Building the Kantorovich potential of four electrons on 11 sites of a honeycomb lattice

A finite lattice model has four electrons, at most one per site. Along two unit vectors at 60°, the sites are A (3,0), B (4,0), C (1,1), D (2,1), E (2,2), F (3,2), G (0,3), H (1,3), J (3,3), K (1,4), L (0,5):

     A B
  C D
     E F
  G H   J
     K
    L

The Coulomb pair energy 36/r is rounded to w = 36, 21, 18, 14, 12, 10, 10, 8, 8 at squared distances r² = 1, 3, 4, 7, 9, 12, 13, 19, 21. The mean occupations are ρ = A 0.5, B 0.7, C 0.4, D 0.7, E 0.4, F 0.3, G 0.2, H 0.3, J 0.2, K 0.2, L 0.1. A plan is a mixture of configurations (lists of occupied sites) with these means, and V is the least mean repulsion of any plan. No quantum state with these occupations has less.

The pair energies are
   B  C  D  E  F  G  H  J  K  L
A 36 21 36 21 18 12 14 12 10  8
B    14 21 18 21 10 12 14 10  8
C       36 21 14 21 18 10 12 10
D          36 21 18 21 14 14 10
E             36 21 36 21 21 14
F                14 21 36 18 12
G                   36 12 21 18
H                      18 36 21
J                         21 14
K                            36

Given any potential u on the sites, call a configuration's repulsion minus its sum of u its net energy. If c is the lowest of the 330 net energies, averaging gives V ≥ c + Σ u_i ρ_i. Start from the Hartree potential Σ_{j≠i} w_ij ρ_j, rounded: u = A 84, B 63, C 73, D 84, E 92, F 80, G 66, H 78, J 62, K 63, L 50. The lowest is ACFH, with c = 106 − 84 − 73 − 80 − 78 = −209, so V ≥ −209 + 301.5 = 92.5.

If every lowest configuration has at most k electrons in a set S, but ρ(S) > k, raising u on S by δ gains δ(ρ(S) − k), until a fuller configuration ties. Each step scans many sets for an S with a large gain. It lists the configurations that are lowest, then one that ties with them soonest and its present net energy.
1. S = ABD has ρ = 1.9 but gets 1 from ACFH. ADFG has 2 there, at 119 − 84 − 84 − 80 − 66 = −195, so δ = 14. Now u = (98, 77, 73, 98, 92, 80, 66, 78, 62, 63, 50), c = −223, V ≥ 105.1.
2. S = BCD has ρ = 1.8 but gets 1 from ACFH, ADFG, ADFH. BDFG has 2 there, at 105 − 77 − 98 − 80 − 66 = −216, so δ = 7. Now u = (98, 84, 80, 105, 92, 80, 66, 78, 62, 63, 50), c = −230, V ≥ 110.7.
3. S = ABCDE has ρ = 2.7 but gets 2 from ACFH, ADFG, ADFH, BDFG, BDFH. ACEK has 3 there, at 106 − 98 − 80 − 92 − 63 = −227, so δ = 3. Now u = (101, 87, 83, 108, 95, 80, 66, 78, 62, 63, 50), c = −236, V ≥ 112.8.
4. S = ABCDJL has ρ = 2.6 but gets 2 from ACEK, ACFH, ADFG, ADFH, BDFG, BDFH. ABCE has 3 there, at 131 − 101 − 87 − 83 − 95 = −235, so δ = 1. Now u = (102, 88, 84, 109, 95, 80, 66, 78, 63, 63, 51), c = −238, V ≥ 113.4.
5. S = DE has ρ = 1.1 but gets at most 1 from ABCE, ACEJ, ACEK, ACFH, ADFG, ADFH, BDFG, BDFH, BDHJ. BDEL has 2 there, at 107 − 88 − 109 − 95 − 51 = −236, so δ = 2. Now u = (102, 88, 84, 111, 97, 80, 66, 78, 63, 63, 51), c = −240, V ≥ 113.6.
6. S = CD has ρ = 1.1 but gets 1 from ABCE, ACEJ, ACEK, ADFG, ADFH, BDEL, BDFG, BDFH, BDHJ. BCDH has 2 there, at 122 − 88 − 84 − 111 − 78 = −239, so δ = 1. Now u = (102, 88, 85, 112, 97, 80, 66, 78, 63, 63, 51), c = −241, V ≥ 113.7.

The lowest configurations can now be mixed into ρ, and such a plan attains the bound:
probability | configuration | repulsion | sum of u
0.2 | ABCE | 36 + 21 + 21 + 14 + 18 + 21 = 131 | 372
0.2 | ADFG | 36 + 18 + 12 + 21 + 18 + 14 = 119 | 360
0.2 | BDHJ | 21 + 12 + 14 + 21 + 14 + 18 = 100 | 341
0.1 | ACEK | 21 + 21 + 10 + 21 + 12 + 21 = 106 | 347
0.1 | BCDK | 14 + 21 + 10 + 36 + 12 + 14 = 107 | 348
0.1 | BDEL | 21 + 18 + 8 + 36 + 10 + 14 = 107 | 348
0.1 | BDFH | 21 + 21 + 12 + 21 + 21 + 21 = 117 | 358
Hence V = 0.2·131 + 0.2·119 + 0.2·100 + 0.1·106 + 0.1·107 + 0.1·107 + 0.1·117 = 113.7, which is 37.28 below the mean field, Σ_{i<j} w_ij ρ_i ρ_j = 150.98. Relative to that 37.28, the gap was 57% initially, 23% after step 1, 2.4% after step 3 and 0.27% after step 5.